Which operators carry a lower bound: one N≡S bond and one lone pair of NS⁺ at 1.23 Å

NS⁺, with its nuclei 1.23 Å apart along z. We keep 8 electrons in 7 atom-centred combinations of RHF/cc-pVDZ orbitals, and freeze the other 14. They are 1 = sp(N→S), 2 = sp(S→N), 3 = sp(N), 4 = px(N), 5 = px(S), 6 = py(N), 7 = py(S).

Let a_p and b_p remove an up and a down electron from orbital p, and E_pq = a_p†a_q + b_p†b_q. Then H = Σ h_pq E_pq + ½ Σ (pq|rs) (E_pq E_rs − δ_qr E_ps) is defined by these rounded integrals, with h_pq = h_qp and (pq|rs) = (qp|rs) = (rs|pq). Any others are set to zero. That can drop small repulsion integrals. With that and the rounding, this H is only a model of the active space. Energies are in millihartree.
h11 = −5605, h22 = −3853, h33 = −4652, h44 = −4824, h55 = −3520, h66 = −4824, h77 = −3520, h12 = −968, h13 = 25, h23 = 45, h45 = −243, h67 = −243
(11|11) = 1011, (11|22) = 541, (11|33) = 626, (11|44) = 762, (11|55) = 423, (11|66) = 762, (11|77) = 423, (22|22) = 562, (22|33) = 376, (22|44) = 436, (22|55) = 488, (22|66) = 436, (22|77) = 488, (33|33) = 789, (33|44) = 670, (33|55) = 310, (33|66) = 670, (33|77) = 310, (44|44) = 759, (44|55) = 367, (44|66) = 681, (44|77) = 354, (55|55) = 515, (55|66) = 354, (55|77) = 456, (66|66) = 759, (66|77) = 367, (77|77) = 515
(12|12) = 27, (13|13) = 21, (14|14) = 109, (15|15) = 4, (16|16) = 109, (17|17) = 4, (23|23) = 28, (24|24) = 13, (25|25) = 65, (26|26) = 13, (27|27) = 65, (34|34) = 81, (35|35) = 5, (36|36) = 81, (37|37) = 5, (45|45) = 10, (46|46) = 39, (57|57) = 29, (67|67) = 10
(11|12) = 62, (11|13) = −41, (11|23) = −24, (11|45) = 16, (11|67) = 16, (22|12) = 51, (22|13) = −23, (22|23) = −61, (22|45) = 24, (22|67) = 24, (33|12) = 15, (33|23) = 59, (33|45) = −16, (33|67) = −16, (44|12) = 32, (44|13) = 9, (44|23) = 17, (55|12) = 23, (55|13) = −10, (55|23) = −49, (55|45) = 13, (55|67) = 11, (66|12) = 32, (66|13) = 9, (66|23) = 17, (77|12) = 23, (77|13) = −10, (77|23) = −49, (77|45) = 11, (77|67) = 13
(12|13) = −9, (12|23) = −14, (12|45) = 11, (12|67) = 11, (13|23) = 6, (13|45) = −4, (13|67) = −4, (14|15) = 8, (14|24) = 17, (14|25) = 31, (14|34) = 53, (14|35) = −12, (15|24) = 5, (15|25) = 4, (16|17) = 8, (16|26) = 17, (16|27) = 31, (16|36) = 53, (16|37) = −12, (17|26) = 5, (17|27) = 4, (23|45) = −9, (23|67) = −9, (24|25) = 22, (24|34) = 12, (24|35) = −5, (25|34) = 9, (25|35) = −13, (26|27) = 22, (26|36) = 12, (26|37) = −5, (27|36) = 9, (27|37) = −13, (34|35) = −13, (36|37) = −13, (45|67) = 7, (46|57) = 6

E₀ is the lowest energy of this finite-basis H for 8 electrons with total spin 0. ⟨H⟩ is linear in the moments γ_pq = ⟨E_pq⟩ and Γ(pq|rs) = ⟨E_pq E_rs⟩ − δ_qr γ_ps, the spin-free one- and two-electron reduced density matrices (RDMs). As H is real, we can take the state to be real, with γ_pq = γ_qp and Γ(pq|rs) = Γ(rs|pq) = Γ(qp|sr). Minimizing ⟨H⟩ over all values of the moments that meet a chosen set of necessary conditions is a semidefinite program, and gives a lower bound (the variational 2-RDM method, or bootstrap).

Our operators are the excitations E_pq, the triplet excitations M_pq = √6 b_p†a_q, the singlet pairs S_pq = b_q a_p + b_p a_q, the triplet pairs T_pq = √6 a_q a_p, the hole pairs S† and T†, and c_p = √2 a_p and c†. The square roots only clear fractions. Averaging a state over all directions of its spin leaves γ and Γ unchanged, so we always do so, for trial states too. Then γ and Γ determine the averages of our operators' products. Normal ordering gives
⟨E_pq†E_rs⟩ = δ_pr γ_qs + Γ(qp|rs)
⟨M_pq†M_rs⟩ = 3δ_pr γ_qs − Γ(qp|rs) − 2Γ(qs|rp)
⟨S_pq†S_rs⟩ = Γ(pr|qs) + Γ(ps|qr)
⟨T_pq†T_rs⟩ = Γ(pr|qs) − Γ(ps|qr)
For holes, add 2δ_pq w_rs + 2δ_rs w_pq − δ_ps w_rq − δ_rq w_ps to each Γ(pq|rs), where w = δ − γ.

The N-representability conditions that we impose are:
- Sum rules, two for the number of electrons and one for the total spin: R = Σ γ_pp − 8, R_pq = Σ_r Γ(pq|rr) − 7γ_pq and V_pq = Σ_r Γ(pr|rq) + 2γ_pq are zero.
- Box bounds: 0 ≤ γ_pp ≤ 2, 0 ≤ Γ(pp|qq) ≤ 4, and any other γ is within ±1 and Γ within ±2.
- ⟨A†A⟩ ≥ 0 for each single operator A above.
- The square O†O has ⟨O†O⟩ ≥ 0 for every real combination O of the operators in a chosen basis, so that their moment matrix ⟨A†B⟩ is positive semidefinite. It has a block for each type of operator, and the constant 1 counts as type E. Complete blocks give the P (S, T), Q (S†, T†) and G (E, M) conditions.

This H is small enough to diagonalize, so we do that first. To make a trial state, we take the main kets of the exact lowest state, and optimize and round their amplitudes. This trial state, which we don't normalize, gives an upper bound. In its kets, pq creates the singlet pair a_p†b_q† + a_q†b_p†, and pp creates a_p†b_p†.
ψ = 50|11 33 45 67⟩ + 42|12 33 45 67⟩ + 40|11 33 45 77⟩ + 40|11 33 55 67⟩ + 39|11 33 44 77⟩ + 39|11 33 55 66⟩ + 32|11 33 44 67⟩ + 32|11 33 45 66⟩ + 31|12 33 44 67⟩ + 31|12 33 44 77⟩ + 31|12 33 45 66⟩ + 31|12 33 55 66⟩ + 28|12 33 45 77⟩ + 28|12 33 55 67⟩ + 27|22 33 45 67⟩ + 24|22 33 44 67⟩ + 24|22 33 45 66⟩ + 23|11 33 55 77⟩ + 21|22 33 44 77⟩ + 21|22 33 55 66⟩ + 17|12 33 44 66⟩ + 16|11 33 44 66⟩ + 16|22 33 44 66⟩ + 16|22 33 45 77⟩ + 16|22 33 55 67⟩ + 13|12 33 55 77⟩ + 7|22 33 55 77⟩ − 5|11 44 55 66⟩ − 5|11 44 55 67⟩ − 5|11 44 66 77⟩ − 5|11 45 66 77⟩ + 4|11 33 46 57⟩ + 4|12 33 46 57⟩ − 4|12 44 55 66⟩ − 4|12 44 66 77⟩ − 3|12 44 55 67⟩ − 3|12 45 66 77⟩ − 3|22 44 55 66⟩ − 3|22 44 66 77⟩ − 2|11 22 33 45⟩ − 2|11 22 33 67⟩ + 2|14 25 33 66⟩ + 2|14 25 33 67⟩ + 2|14 25 33 77⟩ + 2|16 27 33 44⟩ + 2|16 27 33 45⟩ + 2|16 27 33 55⟩ + 2|22 33 46 57⟩ − 2|22 44 55 67⟩ − 2|22 45 66 77⟩ − |11 23 44 67⟩ − |11 23 45 66⟩ − |13 22 45 77⟩ − |13 22 55 67⟩
Its energy is U ≈ −24008.598, and its correlation energy, counted from the determinant of its most occupied natural orbitals, is 90. The orbitals hold 1.27, 0.73, 1.99, 1.01, 1.00, 1.01 and 1.00 electrons, each rounded separately. By the gap we mean U minus the lower bound, and by a gain or loss a rise or fall of the lower bound. We also use E₀ to judge our progress and decide when to stop.

We start with all 211 operators in the basis. The bound is then −24019.36, and the gap is 10.76. Adding the T1 and T2 conditions as well, ⟨O†O + OO†⟩ ≥ 0 for every cubic O, would leave 5.10. The question is which of our operators the bound needs, if we let the gap grow to a limit of about 55. Choices are made before rounding, and ties or very near ties are broken arbitrarily. Gains, losses and computed bounds follow from the rounded gaps, so a very small gain or loss shows as zero. Moments, matrix entries, weights and other diagnostics are each rounded from unrounded values, so they can disagree in the last digits, or show as zero when small. Numbers are computed in floating point unless they are called proved. Proved bounds are rounded outwards, and the windows between them come from the printed numbers, as do percentages. By the minimizer we mean the optimal moments, taken near their analytic centre if they aren't unique.

Leaving aside the smallest blocks:
block | operators | gap without it | gap with no other block
E | 50 | 344 | 126.2
M | 49 | 15.82 | 640
S | 28 | 13.73 | 3535
S† | 28 | 26.85 | 2292
T | 21 | 10.76 | 7926
T† | 21 | 13.40 | 7305

The dual solution is a certificate: it writes ⟨H⟩ as the bound plus nonnegative terms, such as weighted squares. A term's slack is its value in ψ, so the slacks add up to the gap and show where the bound, or ψ, falls short. In a tight certificate, an operator's square can therefore have a large weight only if the operator nearly annihilates ψ. A certificate's split into squares isn't unique, so squares that we quote in different places can come from different splits.

These are some of the certificate's main squares:
weight | operator | slack
208 | E22 + 0.81 E12 + 0.73 E55 − 1.52 + … | 1.0
102 | E41 − 0.93 E42 − 0.44 E25 − 0.43 E15 + … | 0.7
102 | E61 − 0.93 E62 − 0.44 E27 − 0.43 E17 + … | 0.7
92 | M44 + M66 + 0.74 M11 + 0.68 M55 + … | 0.9
85 | S12† + 0.76 S11† + 0.41 S22† + 0.25 S45† + … | 0.3
77 | E11 + 0.8 E55 + 0.8 E77 − 2.09 + … | 0.7
51 | S12 − 0.83 S22 − 0.35 S11 + 0.28 S45 + … | 0.5
18 | M22 + 0.95 M12 − 0.7 M21 − 0.48 M11 + … | 0.2
To see why E22 and the constant go together, note that E22|12 33 45 67⟩ = |12 33 45 67⟩. So this ket of ψ is annihilated by E22 − 1. Its square averages to 0.51 in ψ, against 1.0 for E22 alone.
The operator E41 − 1.3 E42 takes an electron from the antibonding combination of sp(N→S) and sp(S→N), φ1 − 1.3φ2 (where φ_p is orbital p), which holds only 0.011 electrons. So its square averages to only 0.016 in ψ, against 0.62 for E41 alone.
The operator E61 − 1.3 E62 takes an electron from the antibonding combination of sp(N→S) and sp(S→N), φ1 − 1.3φ2, which holds only 0.011 electrons. So its square averages to only 0.016 in ψ, against 0.62 for E61 alone.

Losses from leaving out sum rules instead: the R_pp → 0.00; the other R_pq → 0.00; the spin rules → 0.87; all but R → 1.08.

We first remove the whole of blocks T, c and c†, which leaves a gap of 10.76. We then try removing each operator in turn, and drop E33, M14, M15, M16, M17, M24, M25, M26, M27, M32, M33, M34, M35, M36, M37, M41, M42, M43, M51, M52, M53, M61, M62, M63, M71, M72, M73, S13, S14, S15, S16, S17, S23, S24, S25, S26, S27, S34, S35, S36, S37, S46, S47, S56, S57, S46†, S47†, S56†, S57†, T34†, T35†, T36†, T37†, T46†, T47†, T56† and T57†, which add little. That leaves a gap of 11.03. From here we remove one operator at a time. Removing an operator is like adding an infinite ε to its diagonal entry in the moment matrix. As ε grows, the bound falls at the rate Z, the operator's diagonal entry in the certificate's Gram matrix. But Z shrinks as other operators take over, at first over the range r = −Z/(dZ/dε). So Zr is a rough guide to the loss. It is usually too low, and far too low if the others can't take over fully. One extra solve gives Z and r for every operator, from the interior-point solver's Hessian on the central path at a barrier weight of gap/200. The first time, we try every removal by solving again. After that we try the four with the least Zr, five at random, and those that lost least when last tried. We take the one that loses least, and the tables show it with a random sample of the others that we tried.

Next we remove these, with the gap after each: T14† → 11.07; T16† → 11.10; T15† → 11.13; T24† → 11.13; T25† → 11.13; T17† → 11.14; T26† → 11.14; T27† → 11.14; M46 → 11.25; T23† → 11.35; E13 → 11.46; S35† → 11.60; S34† → 11.66.

With 106 operators left, the gap is 11.66. We try 13 removals, and show 7.
operator | Z | r | Zr | loss
E35 | 5.7 | 0.033 | 0.19 | 0.53
E43 | 1.7 | 0.085 | 0.14 | 0.37
E71 | 30 | 0.12 | 3.6 | 3.53
M57 | 4.7 | 0.091 | 0.43 | 0.26
S12 | 46 | 0.043 | 2.0 | 2.73
S17† | 16 | 0.011 | 0.18 | 0.62
S37† | 7.5 | 0.030 | 0.23 | 0.19
We remove S37†, which puts a singlet pair into sp(N) and py(S).
The new minimizer has Γ(33|66) = 1.971 (2.000 in ψ) and Γ(33|67) = 1.892 (1.879 in ψ; coefficient −32 in ⟨H⟩, counting every term with this moment). For A = S36† and B = S37†,
⟨A†A⟩ = 2 − γ33 − γ66 + Γ(33|66) + Γ(36|63) = 0.002
⟨A†B⟩ = −γ67 + Γ(33|67) + Γ(36|73) = 0.014, ⟨B†B⟩ = 2 − γ33 − γ77 + Γ(33|77) + Γ(37|73) = 0.008
So O = A − 0.8B has ⟨O†O⟩ = −0.015, against 0.0070 in ψ.

Next we remove these, with the gap after each: S36† → 11.89; M56 → 12.11; M47 → 12.16; M57 → 12.16; E43 → 12.43; E63 → 12.66.

With 99 operators left, the gap is 12.66. We try 15 removals, and show 6.
operator | Z | r | Zr | loss
S11 | 7.4 | 0.045 | 0.33 | 0.45
S12† | 85 | 0.035 | 3.0 | 6.25
S26† | 28 | 0.024 | 0.67 | 1.14
S27† | 14 | 0.024 | 0.34 | 1.20
S77† | 4.0 | 0.084 | 0.34 | 1.29
T13† | 5.1 | 0.040 | 0.20 | 0.72
We remove S11, which takes a singlet pair from sp(N→S). That makes E11 matter more: its loss rises from 2.53 to 5.01.
The new minimizer has Γ(12|12) = 0.412 (0.421 in ψ; coefficient 27 in ⟨H⟩) and Γ(22|22) = 0.233 (0.240 in ψ). For A = S12, B = S22, C = S11 and D = S45,
⟨A†A⟩ = Γ(11|22) + Γ(12|21) = 0.9781
⟨A†B⟩ = 2Γ(12|22) = 0.6678, ⟨B†B⟩ = 2Γ(22|22) = 0.4665
⟨A†C⟩ = 2Γ(11|12) = 1.2301, ⟨B†C⟩ = 2Γ(12|12) = 0.8241, ⟨C†C⟩ = 2Γ(11|11) = 1.574
⟨A†D⟩ = Γ(14|25) + Γ(15|24) = 0.050, ⟨B†D⟩ = 2Γ(24|25) = −0.042, ⟨C†D⟩ = 2Γ(14|15) = −0.011, ⟨D†D⟩ = Γ(44|55) + Γ(45|54) = 1.22
So O = A − 0.7B − 0.4C − 0.07D has ⟨O†O⟩ = −0.0047, against 0.0054 in ψ.

Next we remove S15†, which leaves a gap of 13.72.

With 97 operators left, the gap is 13.72. We try 10 removals, and show 6.
operator | Z | r | Zr | loss
E22 | 248 | 0.014 | 3.5 | 106.4
M66 | 76 | 0.090 | 6.8 | 5.72
M75 | 3.1 | 0.11 | 0.34 | 0.69
S11† | 50 | 0.028 | 1.4 | 3.63
S17† | 13 | 0.014 | 0.18 | 0.32
T13† | 4.0 | 0.034 | 0.14 | 0.59
We remove S17†, which puts a singlet pair into sp(N→S) and py(S). That makes the constant matter more: its loss rises from 21.7 to 28.7.
The new minimizer has Γ(12|67) = 0.799 (0.830 in ψ; coefficient 22 in ⟨H⟩) and Γ(12|76) = 0.949 (0.972 in ψ; coefficient 22 in ⟨H⟩). For A = S16†, B = S17†, C = S27† and D = S26†,
⟨A†A⟩ = 2 − γ11 − γ66 + Γ(11|66) + Γ(16|61) = 0.309
⟨A†B⟩ = −γ67 + Γ(11|67) + Γ(16|71) = −0.340, ⟨B†B⟩ = 2 − γ11 − γ77 + Γ(11|77) + Γ(17|71) = 0.412
⟨A†C⟩ = Γ(12|67) + Γ(17|62) = 0.367, ⟨B†C⟩ = −γ12 + Γ(12|77) + Γ(17|72) = −0.489, ⟨C†C⟩ = 2 − γ22 − γ77 + Γ(22|77) + Γ(27|72) = 0.580
⟨A†D⟩ = −γ12 + Γ(12|66) + Γ(16|62) = −0.458, ⟨B†D⟩ = Γ(12|76) + Γ(16|72) = 0.492, ⟨C†D⟩ = −γ67 + Γ(22|67) + Γ(26|72) = −0.589, ⟨D†D⟩ = 2 − γ22 − γ66 + Γ(22|66) + Γ(26|62) = 0.69
So O = A + B + 0.8C + 0.6D has ⟨O†O⟩ = −0.059, against 0.0019 in ψ.

Next we remove these, with the gap after each: M75 → 14.58; T13† → 15.10; S44 → 15.76.

With 93 operators left, the gap is 15.76. We try 12 removals, and show 5.
operator | Z | r | Zr | loss
E35 | 5.3 | 0.034 | 0.18 | 0.87
E64 | 49 | 0.035 | 1.7 | 2.59
E75 | 18 | 0.015 | 0.27 | 0.56
E77 | 202 | 0.10 | 20 | 292
S27† | 5.9 | 0.11 | 0.65 | 0.78
We remove E75, which moves an electron from px(S) to py(S).
The new minimizer has Γ(46|57) = 0.04 (0.00 in ψ; coefficient 12 in ⟨H⟩). For A = E46, B = E64, C = E75 and D = E57,
⟨A†A⟩ = γ66 + Γ(46|64) = 0.482
⟨A†B⟩ = Γ(46|46) = −0.021, ⟨B†B⟩ = γ44 + Γ(46|64) = 0.483
⟨A†C⟩ = Γ(46|57) = 0.041, ⟨B†C⟩ = Γ(46|75) = −0.483, ⟨C†C⟩ = γ55 + Γ(57|75) = 0.480
⟨A†D⟩ = Γ(46|75) = −0.483, ⟨B†D⟩ = Γ(46|57) = 0.041, ⟨C†D⟩ = Γ(57|57) = −0.024, ⟨D†D⟩ = γ77 + Γ(57|75) = 0.485
So O = A − B − C + 0.9D has ⟨O†O⟩ = −0.068, against 0.0068 in ψ.

With 92 operators left, the gap is 16.32. We try 10 removals, and show 6.
operator | Z | r | Zr | loss
E51 | 29 | 0.13 | 3.8 | 3.52
E53 | 0.65 | 1.1 | 0.72 | 1.79
S12 | 22 | 0.092 | 2.0 | 2.55
S33 | 0.20 | 2.3 | 0.46 | 0.54
S45 | 2.2 | 0.12 | 0.26 | 0.68
S67† | 10 | 0.084 | 0.84 | 3.25
We remove S33, which takes a singlet pair from sp(N).
The new minimizer has Γ(67|67) = 0.333 (0.344 in ψ; coefficient 10 in ⟨H⟩) and Γ(36|37) = 0.079 (0.050 in ψ; coefficient −26 in ⟨H⟩). For A = S67, B = S66, C = S77 and D = S33,
⟨A†A⟩ = Γ(66|77) + Γ(67|76) = 1.2318
⟨A†B⟩ = 2Γ(66|67) = 0.9374, ⟨B†B⟩ = 2Γ(66|66) = 0.7772
⟨A†C⟩ = 2Γ(67|77) = 0.9362, ⟨B†C⟩ = 2Γ(67|67) = 0.6666, ⟨C†C⟩ = 2Γ(77|77) = 0.7826
⟨A†D⟩ = 2Γ(36|37) = 0.158, ⟨B†D⟩ = 2Γ(36|36) = −0.110, ⟨C†D⟩ = 2Γ(37|37) = −0.113, ⟨D†D⟩ = 2Γ(33|33) = 3.94
So O = A − 0.7B − 0.6C − 0.08D has ⟨O†O⟩ = −0.0047, against 0.011 in ψ.

With 91 operators left, the gap is 16.86. We try 10 removals, and show 7.
operator | Z | r | Zr | loss
E35 | 5.2 | 0.040 | 0.21 | 0.87
E37 | 5.9 | 0.044 | 0.26 | 0.91
M11 | 57 | 0.027 | 1.5 | 2.60
S66 | 2.1 | 0.12 | 0.25 | 0.52
S77 | 4.5 | 0.18 | 0.81 | 1.98
S14† | 65 | 0.025 | 1.6 | 0.76
S16† | 68 | 0.034 | 2.3 | 0.95
We remove S66, which takes a singlet pair from py(N).
The new minimizer has Γ(26|26) = −0.034 (−0.004 in ψ; coefficient 13 in ⟨H⟩) and Γ(16|26) = 0.018 (0.004 in ψ; coefficient 34 in ⟨H⟩). For A = S22, B = S12, C = S66 and D = S67,
⟨A†A⟩ = 2Γ(22|22) = 0.4624
⟨A†B⟩ = 2Γ(12|22) = 0.6654, ⟨B†B⟩ = Γ(11|22) + Γ(12|21) = 0.984
⟨A†C⟩ = 2Γ(26|26) = −0.0673, ⟨B†C⟩ = 2Γ(16|26) = 0.0368, ⟨C†C⟩ = 2Γ(66|66) = 0.768
⟨A†D⟩ = 2Γ(26|27) = −0.048, ⟨B†D⟩ = Γ(16|27) + Γ(17|26) = 0.050, ⟨C†D⟩ = 2Γ(66|67) = 0.938, ⟨D†D⟩ = Γ(66|77) + Γ(67|76) = 1.237
So O = A − 0.7B + 0.5C − 0.3D has ⟨O†O⟩ = −0.0083, against 0.029 in ψ.

Next we remove S45, which leaves a gap of 17.97.

With 89 operators left, the gap is 17.97. We try 11 removals, and show 8.
operator | Z | r | Zr | loss
1 | 2324 | 0.0028 | 6.5 | 29.2
E35 | 4.9 | 0.041 | 0.20 | 0.77
E57 | 30 | 0.089 | 2.7 | 3.42
M11 | 58 | 0.027 | 1.6 | 2.68
M31 | 4.9 | 0.089 | 0.44 | 0.83
S14† | 65 | 0.025 | 1.6 | 0.79
S27† | 5.9 | 0.10 | 0.59 | 0.81
T45† | 13 | 0.017 | 0.22 | 0.41
We remove T45†, which puts a triplet pair into px(N) and px(S).
The new minimizer has Γ(47|56) = 0.05 (0.00 in ψ; coefficient 0 in ⟨H⟩) and γ55 = 1.005 (0.996 in ψ). For A = T45† and B = T67†,
⟨A†A⟩ = 6 − 3γ44 − 3γ55 + Γ(44|55) − Γ(45|54) = 0.002
⟨A†B⟩ = Γ(46|57) − Γ(47|56) = −0.036, ⟨B†B⟩ = 6 − 3γ66 − 3γ77 + Γ(66|77) − Γ(67|76) = 0.007
So O = A + 0.9B has ⟨O†O⟩ = −0.057, against 0.014 in ψ.

Next we remove these, with the gap after each: S67 → 18.92; T12† → 19.23; T67† → 19.23.

With 85 operators left, the gap is 19.23. We try 9 removals, and show 8.
operator | Z | r | Zr | loss
E34 | 14 | 0.042 | 0.59 | 2.73
E35 | 4.5 | 0.043 | 0.19 | 0.41
E37 | 5.6 | 0.043 | 0.24 | 0.57
E57 | 34 | 0.12 | 4.1 | 6.61
M31 | 4.9 | 0.085 | 0.42 | 0.73
M66 | 69 | 0.061 | 4.2 | 4.60
S23† | 76 | 0.046 | 3.5 | 9.42
S55† | 8.7 | 0.14 | 1.2 | 8.07
We remove E35, which moves an electron from px(S) to sp(N).
The new minimizer has Γ(24|53) = −0.035 (−0.003 in ψ; coefficient −10 in ⟨H⟩), Γ(14|53) = −0.020 (0.002 in ψ; coefficient −24 in ⟨H⟩), γ44 = 1.010, γ55 = 0.998, Γ(14|41) = −0.658, Γ(14|42) = −0.470, Γ(24|42) = −0.352 and Γ(35|53) = −0.976. For O = E35 + 0.9 E14 + 0.7 E24,
⟨O†O⟩ = [γ55 + Γ(35|53)] + 0.81[γ44 + Γ(14|41)] + 0.49[γ44 + Γ(24|42)] + 1.8Γ(14|53) + 1.4Γ(24|53) + 1.26Γ(14|42) = 0.022 + 0.285 + 0.322 − 0.036 − 0.049 − 0.592 = −0.048, against 0.014 in ψ.

Next we remove these, with the gap after each: E37 → 19.91; S27† → 20.51; S25† → 20.80; S14† → 20.80; S24† → 20.80; S16† → 20.84; S26† → 20.84; M65 → 21.21; M64 → 21.21; M74 → 21.21; S77 → 21.85; S12 → 22.02; S22 → 22.02; S55 → 22.02; E17 → 23.54; E15 → 24.07; M22 → 25.65.

With 67 operators left, the gap is 25.65. We try 13 removals, and show 9.
operator | Z | r | Zr | loss
E36 | 28 | 0.10 | 2.8 | 23.8
E56 | 15 | 0.27 | 4.1 | 4.3
E64 | 50 | 0.15 | 7.5 | 3.20
M11 | 112 | 0.064 | 7.2 | 12.4
M21 | 35 | 0.16 | 5.6 | 5.9
M31 | 7.3 | 0.12 | 0.88 | 2.02
M45 | 10 | 0.26 | 2.6 | 13.2
S11† | 52 | 0.024 | 1.2 | 21.8
S45† | 16 | 0.10 | 1.6 | 5.5
We remove M31, which moves an electron from sp(N→S) to sp(N) and flips its spin. That makes M13 matter more: its loss rises from 11.6 to 23.8.
The new minimizer has Γ(15|43) = 0.04 (0.00 in ψ; coefficient 0 in ⟨H⟩) and Γ(14|43) = −0.023 (−0.002 in ψ; coefficient 106 in ⟨H⟩). For A = M31, B = M44, C = M45 and D = M54,
⟨A†A⟩ = 3γ11 − 2Γ(11|33) − Γ(13|31) = 0.062
⟨A†B⟩ = −Γ(13|44) − 2Γ(14|43) = 0.057, ⟨B†B⟩ = 3γ44 − 3Γ(44|44) = 1.809
⟨A†C⟩ = −Γ(13|45) − 2Γ(15|43) = −0.053, ⟨B†C⟩ = 3γ45 − 3Γ(44|45) = 1.364, ⟨C†C⟩ = 3γ55 − 2Γ(44|55) − Γ(45|54) = 1.16
⟨A†D⟩ = −Γ(13|54) − 2Γ(14|53) = 0.030, ⟨B†D⟩ = −3Γ(44|45) = −1.415, ⟨C†D⟩ = −3Γ(45|45) = −0.98, ⟨D†D⟩ = 3γ44 − 2Γ(44|55) − Γ(45|54) = 1.21
So O = A − B + 0.6C − 0.6D has ⟨O†O⟩ = −0.12, against 0.052 in ψ.

Next we remove these, with the gap after each: E64 → 30.7; E73 → 34.3; E53 → 37.0; E56 → 39.9; M12 → 45.8.

With 61 operators left, the gap is 45.8. We try 12 removals, and show 8.
operator | Z | r | Zr | loss
E16 | 128 | 0.060 | 7.7 | 28.3
E24 | 29 | 0.12 | 3.5 | 12.3
E34 | 34 | 0.21 | 7.1 | 153.6
E46 | 18 | 0.11 | 2.0 | 7.3
E66 | 62 | 0.063 | 3.9 | 10.9
M21 | 48 | 0.27 | 13 | 21.2
M54 | 11 | 0.57 | 6.3 | 5.8
S45† | 12 | 0.13 | 1.6 | 146.8
We remove M54, which moves an electron from px(N) to px(S) and flips its spin.

Every removal that we try now would take the gap past our limit, so we stop. A check of all the removals shows that the cheapest, of E74, would raise it to 58.1. We end with these 60 operators, for which the bound is −24060.2 and the gap is 51.6:
Block E: all but E13, E15, E17, E33, E35, E37, E43, E53, E56, E63, E64, E73 and E75
Block M: M11, M13, M21, M23, M44, M45, M55, M66, M67, M76, M77
Block S†: S11†, S12†, S13†, S22†, S23†, S33†, S44†, S45†, S55†, S66†, S67†, S77†

Losses don't add. Two operators that can stand in for each other lose more together than the sum, and two that need each other lose less. We try a random 40 of the 1123 pairs that share an orbital or a block. These are the three that lose most relative to the sum, the two that lose least, and two more at random:
A | B | without A | without B | without both
E14 | E34 | 28.5 | 173.4 | 183.6
E14 | E52 | 28.5 | 130.7 | 301
E24 | E51 | 10.3 | 63.9 | 72.6
E36 | E71 | 155.3 | 60.3 | 169.2
E46 | M44 | 26.2 | 25.7 | 77.5
E71 | M11 | 60.3 | 14.2 | 127.4
E72 | S23† | 82.9 | 163.0 | 245.1

The sum-of-squares certificate for the conditions that we chose, rounded to rational numbers and verified in exact arithmetic, proves E₀ ≥ −24060.3. These are some of its main squares:
weight | operator | slack
378 | E11 + 0.4 E21 − 0.36 E12 − 1.88 + … | 2
227 | E22 + 0.69 E55 + 0.68 E77 − 2.09 + … | 6
166 | E16 + 0.51 E26 + 0.25 E36 + 0.22 E61 + … | 1
120 | S12† + 0.87 S11† + 0.35 S22† + 0.15 S23† + … | 1
61 | M11 + 0.85 M21 − 0.54 M44 − 0.48 M55 + … | 5
30 | M13 + 0.7 M23 − 0.55 M66 + 0.37 M67 + … | 2
The operator E11 − 1.3 E12 takes an electron from the antibonding combination of sp(N→S) and sp(S→N), φ1 − 1.3φ2, which holds only 0.011 electrons. So its square averages to only 0.039 in ψ, against 2.1 for E11 alone.

With the trial state, we have proved −24060.3 ≤ E₀ ≤ −24008.5, a window of 51.8, or 58% of ψ's correlation energy. Our earlier diagonalization gave E₀ ≈ −24013.1, so the lower bound is off by 47.2 and the upper by 4.6.